Kerr modes with pair hopping on an infinite three-leg ladder

The a are boson annihilation operators, with no limit on the numbers n = a†a. H is the sum of h over all shifts of the site numbers by multiples of 3. Enclose the ground-state energy per cell, e₀, for
  (a) h = −8a₁†a₁ − 8a₂†a₂ + a₃†a₃ + 7a₁†²a₁² + 7a₂†²a₂² + 6a₃†²a₃² − (4a₁² + 4a₂² + 4a₃² + a₂†²a₁² + a₄†²a₁² + a₃†²a₂² + a₅†²a₂² + a₆†²a₃² + h.c.)
  (b) h = 2a₂†a₂ + 5a₁†²a₁² + 6a₂†²a₂² + 5a₃†²a₃² − (6a₁² + 12a₂² + 6a₃² + a₂†²a₁² + a₄†²a₁² + a₃†²a₂² + a₅†²a₂² + a₆†²a₃² + h.c.)
  (c) h = −4a₁†a₁ − 4a₂†a₂ − 4a₃†a₃ + 5a₁†²a₁² + 5a₂†²a₂² + 5a₃†²a₃² − (4a₁² + 3a₂² + 4a₃² + a₂†²a₁² + a₄†²a₁² + a₃†²a₂² + a₅†²a₂² + a₆†²a₃² + h.c.)
  (d) h = −8a₂†a₂ + 11a₁†²a₁² + 9a₂†²a₂² + 11a₃†²a₃² − (8a₁² + 8a₂² + 8a₃² + 2a₂†²a₁² + 2a₄†²a₁² + 2a₃†²a₂² + a₅†²a₂² + 2a₆†²a₃² + h.c.)

Bounds are rounded outwards (lower ones down, upper ones up). Percentages come from the rounded numbers as printed.

(a) With |A|² = A†A, put each term that changes the n's into a square:
  |a₁² − a₂²|² = a₁†²a₁² + a₂†²a₂² − (a₂†²a₁² + h.c.)
  |a₁² − a₄²|² = a₁†²a₁² + a₄†²a₄² − (a₄†²a₁² + h.c.)
  (1/6)|2a₂² − 3a₃²|² = (2/3)a₂†²a₂² + (3/2)a₃†²a₃² − (a₃†²a₂² + h.c.)
  |a₂² − a₅²|² = a₂†²a₂² + a₅†²a₅² − (a₅†²a₂² + h.c.)
  |a₃² − a₆²|² = a₃†²a₃² + a₆†²a₆² − (a₆†²a₃² + h.c.)
  2|−2 + a₁²|² = 8 + 2a₁†²a₁² − (4a₁² + h.c.)
  (2/5)|−5 + 2a₂²|² = 10 + (8/5)a₂†²a₂² − (4a₂² + h.c.)
  (4/15)|−5 + 3a₃²|² = 20/3 + (12/5)a₃†²a₃² − (4a₃² + h.c.)
Since a†²a² = n(n − 1), what is left, up to shifts, is −74/3 and a function of each whole number n:
  2n₁(n₁ − 1) − 8n₁ ≥ −12, at n₁ = 2
  (26/15)n₂(n₂ − 1) − 8n₂ ≥ −68/5, at n₂ = 3
  (1/10)n₃(n₃ − 1) + n₃ ≥ 0, at n₃ = 0
The squares are nonnegative, so adding all this gives e₀ ≥ −754/15 ≥ −50.2667.

For an upper bound, take coherent states with α = (1.4, 1.6, 1.2) in every cell, which replace each a and a† by its α. Then ⟨h⟩ = −8·1.96 − 8·2.56 + 1.44 + 7·3.8416 + 7·6.5536 + 6·2.0736 − 8·1.96 − 8·2.56 − 8·1.44 − 2·5.0176 − 2·3.8416 − 2·3.6864 − 2·6.5536 − 2·2.0736 = −39.5376.

Hence −50.2667 ≤ e₀ ≤ −39.5376, a gap of 27% of the trial energy's depth below the vacuum (at 0).

(b) Take
  (1/20)|5a₁² − 4a₂²|² = (5/4)a₁†²a₁² + (4/5)a₂†²a₂² − (a₂†²a₁² + h.c.)
  |a₁² − a₄²|² = a₁†²a₁² + a₄†²a₄² − (a₄†²a₁² + h.c.)
  (1/20)|4a₂² − 5a₃²|² = (4/5)a₂†²a₂² + (5/4)a₃†²a₃² − (a₃†²a₂² + h.c.)
  |a₂² − a₅²|² = a₂†²a₂² + a₅†²a₅² − (a₅†²a₂² + h.c.)
  |a₃² − a₆²|² = a₃†²a₃² + a₆†²a₆² − (a₆†²a₃² + h.c.)
  (3/7)|−7 + 2a₁²|² = 21 + (12/7)a₁†²a₁² − (6a₁² + h.c.)
  (12/5)|−5 + a₂²|² = 60 + (12/5)a₂†²a₂² − (12a₂² + h.c.)
  (3/7)|−7 + 2a₃²|² = 21 + (12/7)a₃†²a₃² − (6a₃² + h.c.)
What is left, up to shifts, is −102 and
  (1/28)n₁(n₁ − 1) ≥ 0, at n₁ = 0
  2n₂ ≥ 0, at n₂ = 0
  (1/28)n₃(n₃ − 1) ≥ 0, at n₃ = 0
So e₀ ≥ −102.

For an upper bound, take coherent states with α = (1.8, 2.2, 1.8) in every cell. Then ⟨h⟩ = 2·4.84 + 5·10.4976 + 6·23.4256 + 5·10.4976 − 12·3.24 − 24·4.84 − 12·3.24 − 2·15.6816 − 2·10.4976 − 2·15.6816 − 2·23.4256 − 2·10.4976 = −90.2784.

Hence −102 ≤ e₀ ≤ −90.2784, a gap of 13% of the trial energy's depth below the vacuum (at 0).

(c) Take
  (1/20)|5a₁² − 4a₂²|² = (5/4)a₁†²a₁² + (4/5)a₂†²a₂² − (a₂†²a₁² + h.c.)
  |a₁² − a₄²|² = a₁†²a₁² + a₄†²a₄² − (a₄†²a₁² + h.c.)
  (1/20)|4a₂² − 5a₃²|² = (4/5)a₂†²a₂² + (5/4)a₃†²a₃² − (a₃†²a₂² + h.c.)
  |a₂² − a₅²|² = a₂†²a₂² + a₅†²a₅² − (a₅†²a₂² + h.c.)
  |a₃² − a₆²|² = a₃†²a₃² + a₆†²a₆² − (a₆†²a₃² + h.c.)
  (2/7)|−7 + 2a₁²|² = 14 + (8/7)a₁†²a₁² − (4a₁² + h.c.)
  (3/14)|−7 + 2a₂²|² = 21/2 + (6/7)a₂†²a₂² − (3a₂² + h.c.)
  (2/7)|−7 + 2a₃²|² = 14 + (8/7)a₃†²a₃² − (4a₃² + h.c.)
What is left, up to shifts, is −77/2 and
  (17/28)n₁(n₁ − 1) − 4n₁ ≥ −61/7, at n₁ = 4
  (19/35)n₂(n₂ − 1) − 4n₂ ≥ −332/35, at n₂ = 4
  (17/28)n₃(n₃ − 1) − 4n₃ ≥ −61/7, at n₃ = 4
So e₀ ≥ −4579/70 ≥ −65.4143.

For an upper bound, take coherent states with α = (1.8, 2, 1.8) in every cell. Then ⟨h⟩ = −4·3.24 − 4·4 − 4·3.24 + 5·10.4976 + 5·16 + 5·10.4976 − 8·3.24 − 6·4 − 8·3.24 − 2·12.96 − 2·10.4976 − 2·12.96 − 2·16 − 2·10.4976 = −58.6144.

Hence −65.4143 ≤ e₀ ≤ −58.6144, a gap of 12% of the trial energy's depth below the vacuum (at 0).

(d) Take
  (1/3)|3a₁² − 2a₂²|² = 3a₁†²a₁² + (4/3)a₂†²a₂² − (2a₂†²a₁² + h.c.)
  2|a₁² − a₄²|² = 2a₁†²a₁² + 2a₄†²a₄² − (2a₄†²a₁² + h.c.)
  (1/3)|2a₂² − 3a₃²|² = (4/3)a₂†²a₂² + 3a₃†²a₃² − (2a₃†²a₂² + h.c.)
  |a₂² − a₅²|² = a₂†²a₂² + a₅†²a₅² − (a₅†²a₂² + h.c.)
  2|a₃² − a₆²|² = 2a₃†²a₃² + 2a₆†²a₆² − (2a₆†²a₃² + h.c.)
  4|−2 + a₁²|² = 16 + 4a₁†²a₁² − (8a₁² + h.c.)
  (1/3)|−8 + 3a₂²|² = 64/3 + 3a₂†²a₂² − (8a₂² + h.c.)
  4|−2 + a₃²|² = 16 + 4a₃†²a₃² − (8a₃² + h.c.)
What is left, up to shifts, is −160/3 and
  nothing on site 1
  (4/3)n₂(n₂ − 1) − 8n₂ ≥ −16, at n₂ = 3
  nothing on site 3
So e₀ ≥ −208/3 ≥ −69.3334.

For an upper bound, take coherent states with α = (1.4, 1.6, 1.4) in every cell. Then ⟨h⟩ = −8·2.56 + 11·3.8416 + 9·6.5536 + 11·3.8416 − 16·1.96 − 16·2.56 − 16·1.96 − 4·5.0176 − 4·3.8416 − 4·5.0176 − 2·6.5536 − 4·3.8416 = −64.6432.

Hence −69.3334 ≤ e₀ ≤ −64.6432, a gap of 7.3% of the trial energy's depth below the vacuum (at 0).